Delsarte–Yudin bounds for 14 particles on the sphere S³ with the double-Gaussian potential exp(−2.5r²) − 0.5 exp(−7.5r²)

N = 14 classical particles lie on the unit sphere in ℝ⁴, and r is the chord between two. The energy E sums exp(−2.5r²) − 0.5 exp(−7.5r²) over all 91 pairs, and E₀ is its minimum. Particles may coincide.

Bounds are rounded outwards (lower ones down, upper ones up). Gaps and the slack on the trial come from the printed bounds, and shares of the slack are rounded so that they add up.

Write exp(−2.5r²) − 0.5 exp(−7.5r²) as f(t), with t = x·y = 1 − r²/2. The zonal polynomials of S³ are P₁ = t, P₂ = (4t² − 1)/3, P₃ = 2t³ − t, P₄ = (16t⁴ − 12t² + 1)/5, P₅ = (16t⁵ − 16t³ + 3t)/3, … By the addition theorem, each structure factor S_k = 1 + (1/7) Σ_pairs P_k(t) is a sum of squares. For h = Σ c_k P_k,
E = 98 c₀ − 7 h(1) + Σ_pairs (f − h) + 7 Σ_(k≥1) c_k S_k,
so E₀ ≥ 98 c₀ − 7 h(1) if h ≤ f and c₁, c₂, … ≥ 0. Numerically f = 0.0589 + 0.165 P₁ + 0.205 P₂ + 0.156 P₃ + 0.0717 P₄ + 0.00358 P₅ − 0.0308 P₆ − 0.0387 P₇ − 0.0332 P₈ + … The negative P₆ term rules out h = f.

Linear programs find h, and interval arithmetic proves h ≤ f. The dual optimum (uncertified) gives a particle w partners at each contact point t, and its first negative S_k shows the least degree worth trying next.
degree | t (w) with w ≥ 0.01 | f(t) | lower bound | next S_k ≤ −0.002 (k ≤ 20) | seconds
1 | −0.077 (13) | 0.005 | 0.41 | S₂ = −3.2 | 0.05
2 | −1 (2.3), 0.125 (10.7) | 5×10⁻⁵, 0.013 | 0.940 | S₃ = −2.6 | 0.07
3 | −0.608 (5.2), 0.274 (7.8) | 0.0003, 0.027 | 1.4653 | S₇ = −0.52 | 0.08
7 | −0.67 (3.4), −0.406 (2.1), 0.286 (7.5) | 0.0002, 0.001, 0.028 | 1.4953 | – | 0.07

The best of 300 descents has, numerically, 4 kinds of site (6 + 3 + 3 + 2), with t from −0.714 to 0.338. Its S_k start 5×10⁻⁷, 0.00085, 0.073, 0.16, 2.7, 1.5, 0.11, 0.60. Its verified energy gives 1.4953 ≤ E₀ ≤ 1.5446. Relative to the upper bound, the gap is 73% at degree 1, 39% at 2, 5.1% at 3 and 3.2% at 7.

A short certificate is exactly
h = 0.03481 + 0.0912 P₁ + 0.0895 P₂ + 0.0496 P₃ + 0.009 P₇,
with h ≤ f proved on 15 subintervals. It has h(1) = 0.27411 against f(1) = 0.5, so E₀ ≥ 1.4926. Its slack on the trial is 0.0520. From unrounded values, the S_k supply 63.8% of that, including S₃ (48.8%) and S₇ (14.0%). The table shares out the rest, assigning the trial's pairs to the nearest local minimum of f − h.
t | P₁, P₂, P₃, P₇ | f | h | pairs | share of slack
−0.673 | −0.673, 0.271, 0.063, −0.062 | 0.00023 | 0.00023 | 24 | 2.3%
−0.406 | −0.406, −0.114, 0.272, −0.028 | 0.00088 | 0.00087 | 15 | 3.4%
0.286 | 0.286, −0.224, −0.239, −0.095 | 0.02814 | 0.02810 | 52 | 30.5%
1 | 1, 1, 1, 1 | 0.50000 | 0.27411 | 0 | 0%

The same h gives E₀ ≥ 0.017405N² − 0.137055N for every N.
N | lower | upper
12 | 0.8616 | 0.8931
13 | 1.1597 | 1.2290
14 | 1.4926 | 1.5446
15 | 1.8603 | 1.9205
16 | 2.262 | 2.431